The fourth Pᵉ level of three bosons on a centre of charge 10, by projecting the repulsion

Three identical spinless bosons of unit mass and charge −1 move around a fixed charge Z = 10. In the continuum and in atomic units, H = Σᵢ(pᵢ²/2 − 10/rᵢ) + Σᵢ<ⱼ 1/rᵢⱼ. The sector Pᵉ has L = 1 and even parity, with multiplets at E₁ ≤ E₂ ≤ …. Enclose E₄.

Bounds and ranges are rounded outwards (lower ends down, upper ends up), with levels without repulsion and the blocks' levels rounded down. The shares kept and each step's gap come from the printed numbers.

Without repulsion the orbitals lie at −50/n², and Pᵉ begins with 1s2p3p at −68.056; 1s2p4p at −65.625; 1s2p5p at −64.5; 1s2p6p at −63.889; 1s2p7p at −63.521. So E₄ ≥ −63.889. As Z → ∞ the fourth level becomes 1s2p6p. The hydrogenic Slater integrals of 1s2p6p, in units of Z, are F⁰ = 59/243, G¹ = 112/2187 for 1s2p; F⁰ = 0.02748, G¹ = 0.001599 for 1s6p; F⁰ = 0.02576, F² = 0.002683, G⁰ = 7.900×10⁻⁴, G² = 0.001062 for 2p6p.

For a projector P on pair functions, Cauchy–Schwarz gives 1/r₁₂ ≥ P(P r₁₂ P)⁻¹P (Bazley). With a single function this replaces ⟨1/r₁₂⟩ by 1/⟨r₁₂⟩. At Z = 10 the three pairs of 1s2p6p Pᵉ are:
pair | number | ⟨1/r₁₂⟩ | ⟨r₁₂⟩ | share kept
1s2p P° | 1 | F⁰ + G¹/3 = 2.599 | 0.5108 | 75%
1s6p P° | 1 | F⁰ + G¹/3 = 0.2801 | 5.302 | 67%
2p6p Pᵉ | 1 | F⁰ − F²/5 − G⁰ + G²/5 = 0.2465 | 5.332 | 76%
Summed over pairs, that keeps 2.33 of a repulsion of 3.13.

Let P cover all pairs from 1s, 2p–6p, so that a boson outside this set feels no repulsion. Lower all omitted orbitals of each l to the first of them, written for instance ≥7p (Fox). This comparison Hamiltonian splits into blocks. The inner block, with all three in the set, has ten states, starting at −64.334, −62.573, −61.782 and −61.338. The others have infinitely degenerate levels. Here are the lowest few, one for each symmetry of the core, which is named by its largest component:
1s2p P° + ≥7p: −60.413 − 50/49 ≥ −61.434
1s + ≥3d, ≥3d: −50.000 − 50/9 − 50/9 ≥ −61.112
The first undercuts −61.338, so E₄ ≥ −61.434.

Next we add hydrogenic shells or compact orbitals r^(l+j) exp(−8r), j = 0, 1, …, whose one-boson levels are also replaced by lower bounds. Compact (1,1) means one s and one p in all. At each step E₄ lies above the lesser of the two block columns, and below full CI in the same orbitals, all verified in interval arithmetic. Gaps are relative to 2.924, the best CI energy's rise above −63.889, and times leave out the integrals and the other moves.
step | added | states | inner block's fourth level | lowest other block | CI | gap | seconds | other moves tried, and their gaps
1 | 1s, 2p–6p | 10 | −61.338 | P° + ≥7p at −61.434 | −60.544 | 30% | 0.05 | –
2 | 7p | 15 | −61.350 | P° + ≥8p at −61.192 | −60.894 | 16% | 0.01 | compact (1,1): 21%
3 | compact (1,1) | 42 | −61.161 | 1s + ≥3d, ≥3d at −61.112 | −60.935 | 7.7% | 0.02 | 8p: 15%
4 | compact (2,2,1) | 148 | −61.060 | 1s + ≥3d, ≥3d at −61.112 | −60.952 | 5.5% | 0.04 | 8p: 7.5%
5 | 3d | 217 | −61.058 | P° + ≥8p at −60.911 | −60.952 | 3.6% | 0.06 | compact (3,3,2,1): 5.3%
6 | compact (3,3,2,1) | 465 | −61.030 | P° + ≥8p at −60.889 | −60.957 | 2.5% | 0.1 | 8p: 3.4%; 4d: 3.6%
7 | compact (5,4,3,2) | 916 | −61.013 | P° + ≥8p at −60.876 | −60.960 | 1.8% | 0.1 | 8p: 2.3%; 4d: 2.5%
8 | compact (7,6,5,4,3) | 2925 | −60.996 | P° + ≥8p at −60.863 | −60.964 | 1.1% | 0.4 | 8p: 1.7%; 4d: 1.8%
9 | 8p | 3243 | −60.995 | P° + ≥9p at −60.699 | −60.965 | 1.0% | 0.4 | 4d: 1.1%
10 | 9p | 3581 | −60.994 | P° + ≥10p at −60.581 | −60.965 | 0.99% | 0.6 | 4d: 1.0%
Step 2 moves the limiting block's ≥7p to ≥8p, worth 50(1/49 − 1/64) = 0.239, and the bound, now set by the inner block, gains 0.084. Step 5 moves the limiting block's ≥3d to ≥4d for two bosons, worth 50(1/9 − 1/16 + 1/9 − 1/16) = 4.86, and the bound, now set by the inner block, gains 0.054. Thus −60.994 ≤ E₄ ≤ −60.965, from step 10.

These diagnostics are uncertified, and use unrounded values. The last CI state's repulsion of 2.72 comes mainly from the pair symmetries below. The fourth column is the share that the projection misses in each step's own CI state. The last is how far the fourth inner level, whichever state that then is, falls if this symmetry's repulsion is dropped.
symmetry | pairs | repulsion | missed at steps 1–10 | fall
P° | 2.00 | 2.52 | 23%, 16%, 6.1%, 3.1%, 3.0%, 2.1%, 1.6%, 1.0%, 1.0%, 1.0% | 2.66
Pᵉ | 1.00 | 0.201 | 24%, 3.1%, 1.8%, 1.3%, 1.1%, 0.74%, 0.41%, 0.24%, 0.22%, 0.22% | 0.212
In all 0.026 is missed, 98% of it in P° pairs, against a last gap of 0.029. Traces aside, the CI state (in brackets, the inner block's) has 1.000 (1.000) s and 2.000 (2.000) p bosons, and in unscreened orbitals it includes 49% (51%) 1s2p6p, 37% (35%) 1s2p7p, 8.6% (8.6%) 1s2p5p and 1.9% (1.9%) 1s2p4p.

A core with L = 0 and even parity can't couple with a free boson to Pᵉ. The Pᵉ continuum starts at the lowest P° level of two bosons, which a separate calculation puts in [−60.056, −60.055]. So E₄ is bound by 0.909 to 0.939. Step 10's other eigenvalues put E₁ in [−63.862, −63.830], E₂ in [−62.167, −62.136] and E₃ in [−61.403, −61.374]. With the inner block's next level in place of its fourth, the lower bound on E₅ first clears −60.965 at step 5, with −60.911, and reaches −60.750 at step 10, which proves E₅ − E₄ ≥ 0.215.

Beyond first order, Δ = E₄ + (23/36)Z² − 0.31253Z lies in [−0.231, −0.201]. Projection and CI at other charges give:
Z = 6 (1s, 2p–8p, 3d–4d + 25 compact): E₄ in [−21.338, −21.326], Δ in [−0.214, −0.201]
Z = 18 (1s, 2p–9p + 25 compact): E₄ in [−201.641, −201.575], Δ in [−0.267, −0.200]